Is Seidl's plan optimal for three electrons with a softened Coulomb repulsion?

On a continuous line, the unit cells from x = 0 to 10 have constant densities ρ = A 0.05, B 0.1, C 0.15, D 0.3, E 0.7, F 0.3, G 0.2, H 0.2, J 0.3, K 0.7. Pairs at distance d repel with w = 1/√(d² + 12.25). V is the least mean repulsion of any plan, a joint distribution of the 3 positions with density ρ.

Bounds on V are rounded outwards (lower ones down, upper ones up), and percentages come from the printed numbers. Numbers after “at least” are rounded down, and those after “within” up, as is the constant κ.

With ∫xρ = 18.4 and ∫x²ρ = 132.900, the mean d² of a pair is at most (132.900 − 338.56/3) ≈ 20.05, which would need a fixed centre of mass. As w is falling and convex in d², V ≥ 0.527.

The running totals of ρ are 0.05, 0.15, 0.3, 0.6, 1.3, 1.6, 1.8, 2, 2.3, 3. Seidl's plan puts particles where they reach t, t + 1 and t + 2, for t uniform in (0, 1), moving linearly through
t | positions | repulsion, at the unrounded positions
0 | 0, 4.57, 8 | 0.492
0.05 | 1, 4.64, 8.17 | 0.525
0.15 | 2, 4.79, 8.5 | 0.555
0.3 | 3, 5, 9 | 0.580
0.6 | 4, 6, 9.43 | 0.607
0.8 | 4.29, 7, 9.71 | 0.606
1 | 4.57, 8, 10 | 0.607
Integrating over t gives V ≤ 0.5851195. The plan would be optimal if w were convex in d, but w is concave below d ≈ 2.47. The tangent at d = 4.46 stays under w down to 0, and using it on that stretch makes w convex and gives V ≥ 0.5737204. The two differ because neighbours come within 2.00.

A plan on cell centres becomes a continuous one, with the same distances, when all particles slide together across their cells. This one gives V ≤ 0.5853:
probability | cells | d | repulsion, rounded
0.05 | AFJ | 5, 8, 3 | 0.16385 + 0.11452 + 0.21693 = 0.49530
0.1 | BFJ | 4, 7, 3 | 0.18814 + 0.12778 + 0.21693 = 0.53285
0.15 | CFJ | 3, 6, 3 | 0.21693 + 0.14396 + 0.21693 = 0.57782
0.2 | DGK | 3, 6, 3 | 0.21693 + 0.14396 + 0.21693 = 0.57782
0.1 | DHK | 4, 6, 2 | 0.18814 + 0.14396 + 0.24807 = 0.58017
0.3 | EEK | 0, 5, 5 | 0.28571 + 0.16385 + 0.16385 = 0.61341
0.1 | EHK | 3, 5, 2 | 0.21693 + 0.16385 + 0.24807 = 0.62885

For a lower bound, take any plan and round each coordinate up or down at random, independently and without bias, to a mesh of spacing h. That adds a variance of h²/6 on average, so if w″ ≤ κ the repulsion rises by at most κh²/6 for each pair, or κh²/2 in all. Here w″ peaks at d² = 18.375, and κ = 0.00473 suffices. Whatever the plan, each cell's weight goes equally to its ends, giving node occupations m. So for any potential u on the nodes, the rounded plan costs at least the mesh bound, Σmu + min(repulsion − Σu), minimized over all their configurations. For h = 1, with an optimal u rounded:
x = 0, 1, 2, 3, 4, 5, 6, 7, 8, 9, 10: m = 0.025, 0.075, 0.125, 0.225, 0.5, 0.5, 0.25, 0.2, 0.25, 0.5, 0.35; u = 0, 0.0376, 0.0796, 0.1249, 0.1735, 0.2064, 0.2061, 0.2038, 0.1996, 0.1576, 0.1114
Rounded down, Σmu is 0.49079 and the minimum is 0.08912, with particles at 4, 7 and 10.

Finer meshes, with upper bounds from sliding plans across cells of side h (the best of which stands for V in gap/V), give
h | nodes | mesh bound | κh²/2, rounded up | V ≥ | V ≤ | gap/V | time
1 | 11 | 0.5799 | 0.0024 | 0.5775 | 0.5853 | 1.3% | 0.02 s
1/2 | 21 | 0.58153 | 0.00060 | 0.58093 | 0.58307 | 0.37% | 0.01 s
1/4 | 41 | 0.58196 | 0.00015 | 0.58181 | 0.58233 | 0.089% | 0.03 s
1/8 | 81 | 0.582042 | 0.000037 | 0.582005 | 0.582144 | 0.024% | 0.1 s
1/16 | 161 | 0.582075 | 0.000010 | 0.582065 | 0.582098 | 0.0057% | 0.5 s
1/32 | 321 | 0.5820823 | 0.0000024 | 0.5820799 | 0.5820881 | 0.0014% | 3 s

In the finest mesh plan, particles can coincide, and the centre of mass has variance 0.44, against 0.76 in Seidl's. A particle's mean distance to its nearest neighbour, by its cell, is (uncertified)
cell | A | B | C | D | E | F | G | H | J | K
Seidl's plan | 4.11 | 3.21 | 2.39 | 2.00 | 2.77 | 2.00 | 2.36 | 2.36 | 3.71 | 3.14
mesh plan | 4.51 | 3.75 | 3.16 | 3.26 | 1.02 | 3.20 | 2.91 | 1.80 | 2.63 | 3.61

The best of these bounds are 0.5820799 ≤ V ≤ 0.5820881, so Seidl's plan is too high by at least 0.52%. Changing the range in w = 1/√(d² + s), and taking the better of the mesh h = 1/16 and the bounds from Seidl's plan:
s | V ≥ | V ≤ | Seidl's plan | which is
1 | 0.8405 | 0.8406 | 0.8406 | optimal, as the tangent at d = 1.28 leaves w unchanged at all its distances
4 | 0.734992 | 0.735049 | 0.735049 | within 0.0078%, but not proved optimal
30.25 | 0.4395 | 0.4396 | 0.4444 | too high by at least 1.0%
110.25 | 0.26434 | 0.26436 | 0.26618 | too high by at least 0.68%